Casimir inequalities for a spin-(½, 1, 1, ½, 1, ½) Heisenberg branched chain with six sites and two pendant spins per cell

Each cell n ∈ ℤ has spins aₙ, bₙ, cₙ, dₙ, fₙ and gₙ of lengths ½, 1, 1, ½, 1 and ½ (ħ = 1), and

H = Σₙ [2 (aₙ·bₙ + bₙ·cₙ + cₙ·fₙ + dₙ·gₙ) + 3 (bₙ·dₙ + gₙ·bₙ₊₁)].

Bound the ground-state energy per cell, e, in exact rationals by adding angular momenta.

Bounds and percentage ranges are rounded outwards (lower ends down, upper ends up), but a fraction's decimal after ≈ is rounded to the nearest. The gap and percentages come from the printed bounds.

Averaged over n, let x = ⟨aₙ·bₙ⟩, y = ⟨bₙ·cₙ⟩, z = ⟨bₙ·dₙ + gₙ·bₙ₊₁⟩/2, u = ⟨cₙ·fₙ⟩ and v = ⟨dₙ·gₙ⟩, so that e = 2x + 2y + 6z + 2u + 2v. A block here is two groups of spins, with one coupling inside each and one between them. The pairs in a group of total length A add up to [A(A + 1) − Σs(s + 1)]/2, and groups of lengths A ≥ B have a scalar product in [−B(A + 1), AB]. A block's lowest level, averaged over its images under the lattice's symmetries, is a linear inequality on the means, and a linear program combines these.

Single bonds give x ≥ −1, y ≥ −2, z ≥ −1, u ≥ −2 and v ≥ −3/4, so e ≥ −2 − 4 − 6 − 4 − 3/2 = −35/2 = −17.5.

Blocks of three spins:
- c₁·(b₁ + f₁) ≥ −1×(2 + 1), so y + u ≥ −3 (the last optimum had −4).
- d₁·(b₁ + g₁) ≥ −½×(3/2 + 1), so z + v ≥ −5/4 (was −7/4).
Then e = 2x + 2(y + u) + 4z + 2(z + v) ≥ −2 − 6 − 4 − 5/2 = −29/2 = −14.5. An optimal point is x = −1, y = −1, z = −1, u = −2, v = −1/4.

Blocks of four spins:
- b₂·(g₁ + a₂ + d₂) ≥ −1×(3/2 + 1), so x + 2z ≥ −5/2 (was −3).
Then e = 2(x + 2z) + 2(y + u) + 2(z + v) ≥ −5 − 6 − 5/2 = −27/2 = −13.5. An optimal point is x = −1, y = −1, z = −3/4, u = −2, v = −1/2. Such blocks of five or six gain nothing in x, y, z, u and v alone.

All two-group blocks of up to six among seven consecutive spins (ordered a₁, b₁, c₁, d₁, f₁, g₁, a₂, …), with 28 unknowns, stay at −27/2.

From above, take products of blocks in which two groups at full length are coupled to their least total spin. The projection theorem gives the moments, and a bond between blocks has their product. Periods of 1 and 2 cells were searched.
- Single spins, repeated every two cells: point a₁, c₁, d₁, b₂, f₂, g₂ up and b₁, f₁, g₁, a₂, c₂, d₂ down. Then x = −1/2, y = −1, z = −1/2, u = −1 and v = −1/4, so e ≤ −17/2 = −8.5.
- Pairs, repeated every two cells: couple b₁ with d₁ to total spin ½, pointing down, so that ⟨b₁·d₁⟩ = −1, ⟨bᶻ₁⟩ = −2/3 and ⟨dᶻ₁⟩ = 1/6; likewise b₂ with g₁, pointing up; couple c₁ with f₁ to a singlet, so that ⟨c₁·f₁⟩ = −2; likewise c₂ with f₂; point a₁, g₂ up and a₂, d₂ down. Then x = −1/3, y = 0, z = (−2×1 − 2×1/3)/4 = −2/3, u = −2 and v = (−1/36 − 1/4)/2 = −5/36, so e ≤ −161/18 ≈ −8.9444.
- Up to five spins, repeated every two cells: couple c₁ with f₁ to a singlet, so that ⟨c₁·f₁⟩ = −2; likewise c₂ with f₂; couple g₁ + a₂ + d₂ (spin 3/2) with b₂ to total spin ½, pointing down, so that, for example, ⟨g₁·b₂⟩ = −5/6, ⟨gᶻ₁⟩ = −5/18 and ⟨bᶻ₂⟩ = 1/3; likewise g₂ + a₃ + d₃ with b₃, pointing up. Then x = −5/6, y = 0, z = −5/6, u = −2 and v = −25/324, so e ≤ −1753/162 ≈ −10.8210.

Numerically, locally translation-invariant density matrices on 9 spins certify e ≥ −12.368 (1 s for the best cluster tried), and a matrix-product state of bond dimension 32 certifies e ≤ −12.197 (1 s). The gap between the rational bounds −27/2 and −1753/162 is 2.68, about 22% of |e| ≈ 12.197. By the numerical bounds, the rational lower bound's own error is 42 to 49% of that gap.

The matrix-product state has x = −0.734, y = −1.020, z = −0.764, u = −1.779 and v = −0.274 (uncertified). Its excess over −27/2 is the sum of each inequality's slack times its multiplier:

inequality | slack | multiplier | product
x + 2z ≥ −5/2 | 0.238 | 2 | 0.476
y + u ≥ −3 | 0.201 | 2 | 0.402
z + v ≥ −5/4 | 0.212 | 2 | 0.424

These products, from the rounded means, add up to 1.302.

With coupling J on the x, y, u and v bonds, e = Jx + Jy + 6z + Ju + Jv. The inequalities above give:

J | optimal x, y, z, u, v | e ≥
0 to 2 | −1/2, −1, −1, −2, −1/4 | −6 − (15/4)J
2 to 6 | −1, −1, −3/4, −2, −1/2 | −9/2 − (9/2)J
6 to 12 | −1, −1, −1/2, −2, −3/4 | −3 − (19/4)J